Weighted Anderson clusters for a spin-(1, 1, ½, ½) Heisenberg strip with four sites, one triangle, one pentagon and one pendant spin per cell

Each cell n ∈ ℤ has spins aₙ, bₙ, cₙ and dₙ of lengths 1, 1, ½ and ½ (ħ = 1), and

H = Σₙ [aₙ·bₙ + aₙ·aₙ₊₁ + bₙ·cₙ − bₙ·dₙ − dₙ·bₙ₊₁ − dₙ·dₙ₊₁].

Bound the ground-state energy per cell, e, by sharing each coupling among its copies in a finite cluster, equally and then optimally.

Gaps come from the printed, rounded bounds.

If the translates of K add up to H, then e is at least K's lowest level. All bounds are verified and rounded outwards. On the consecutive sites d₁, a₂, b₂, c₂, d₂, a₃ (written d₁…a₃), equal shares give

K = a₂·b₂ + a₂·a₃ + b₂·c₂ − b₂·d₂ − d₁·b₂ − d₁·d₂.

The sectors of K begin at −4.194 for total spin ½ (13 multiplets), −4.882 for 3/2 (17), −3.805 for 5/2 (12), −1.75 for 7/2 (5) and 1.25 for 9/2 (1). So e ≥ −4.882.

On d₁…b₃, equal shares give

K = (1/2) (a₂·b₂ + a₃·b₃) + a₂·a₃ + b₂·c₂ − b₂·d₂ − (1/2) (d₁·b₂ + d₂·b₃) − d₁·d₂.

The lowest sectors of K begin at −4.422 for total spin ½ (30 multiplets), −4.567 for 3/2 (42), −4.346 for 5/2 (34) and −3.060 for 7/2 (18). So e ≥ −4.567.

The lowest multiplet has ⟨a₂·b₂⟩ = −1.12 and ⟨a₃·b₃⟩ = −1.30; ⟨d₁·b₂⟩ = 0.41 and ⟨d₂·b₃⟩ = 0.17. To first order, moving part of a positive coupling to a copy with a higher mean, or of a negative coupling to a copy with a lower mean, raises the level. Optimizing and rounding gives

K = 0.6 a₂·b₂ + 0.4 a₃·b₃ + a₂·a₃ + b₂·c₂ − b₂·d₂ − 0.2 d₁·b₂ − 0.8 d₂·b₃ − d₁·d₂.

The lowest sectors of K begin at −4.180 for total spin ½, −4.516 for 3/2, −4.364 for 5/2 and −3.154 for 7/2. So e ≥ −4.516.

Matrix-product states of bond dimension χ give e ≤ −3.692 (χ = 2), −3.967 (χ = 4), −4.003 (χ = 8), −4.018 (χ = 16), −4.022 (χ = 32) and −4.023 (χ = 48). For 9 of the 15 clusters tried, picked by their results, the table has the lower bound with equal shares, that level's total spin, and the bound with optimized shares. A gap is the distance to −4.023 as a fraction of |e| ≈ 4.023.

cluster | spins | states | equal shares | total spin | gap | optimized | gap | time
d₁…a₃ | 6 | 216 | −4.882 | 3/2 | 21% | −4.882 | 21% | 0.01 s
d₁…b₃ | 7 | 648 | −4.567 | 3/2 | 14% | −4.516 | 12% | 0.04 s
a₁…d₂ | 8 | 1296 | −4.569 | 1 | 14% | −4.458 | 11% | 0.08 s
c₁…c₃ | 9 | 2592 | −4.569 | degenerate | 14% | −4.458 | 11% | 0.1 s
d₁…d₃ | 9 | 2592 | −4.521 | 3/2 | 12% | −4.446 | 11% | 0.09 s
a₁…a₃ | 9 | 3888 | −4.412 | 2 | 9.7% | −4.264 | 6.0% | 0.2 s
b₁…b₃ | 9 | 3888 | −4.624 | 2 | 15% | −4.516 | 12% | 0.2 s
d₁…a₄ | 10 | 7776 | −4.333 | 3/2 | 7.7% | −4.247 | 5.6% | 0.4 s
c₁…a₄ | 11 | 15552 | −4.333 | degenerate | 7.7% | −4.247 | 5.6% | 0.8 s

So −4.247 ≤ e ≤ −4.023. The lower bound comes from the row d₁…a₄, whose shares are listed below. On d₁…d₃ optimizing gains 0.075. With the rest kept equal, reweighting aₙ·bₙ and bₙ·cₙ alone recovers under 0.1% of the unrounded gain; bₙ·dₙ, dₙ·bₙ₊₁ and dₙ·dₙ₊₁ alone, over 99.9%.

On d₁…a₄, the rounded shares below, listed from left to right, prove e ≥ −4.247. At the optimum, some state of the lowest level gives all copies of a term one mean. The means are uncertified.

term | copies' means at equal shares | new shares | common mean at the optimum | trial state
aₙ·bₙ | −1.48, −1.04 | 0.42, 0.58 | −1.146 | −1.157
aₙ·aₙ₊₁ | −1.01, −1.52 | 0.6, 0.4 | −1.264 | −1.106
bₙ·cₙ | −0.83, −0.88 | 0.43, 0.57 | −0.890 | −0.888
bₙ·dₙ | 0.32, 0.43 | −0.93, −0.07 | 0.355 | 0.317
dₙ·bₙ₊₁ | 0.47, 0.28 | −0.18, −0.82 | 0.352 | 0.317
dₙ·dₙ₊₁ | 0.20, 0.21 | −0.14, −0.86 | 0.241 | 0.238

With coupling J on bₙ·dₙ, dₙ·bₙ₊₁ and dₙ·dₙ₊₁, the cluster d₁…b₃ has these rounded best shares. The upper bounds use χ ≤ 16.

J | equal-share bound | shares of aₙ·bₙ | dₙ·bₙ₊₁ | e ≥ | e ≤
−0.25 | −3.967 | 0.64, 0.36 | −0.14, −0.11 | −3.959 | −3.492
−0.5 | −4.138 | 0.6, 0.4 | −0.2, −0.3 | −4.126 | −3.634
−1.5 | −5.050 | 0.6, 0.4 | −0.2, −1.3 | −4.966 | −4.491
−2 | −5.563 | 0.5, 0.5 | −0.5, −1.5 | −5.493 | −5.015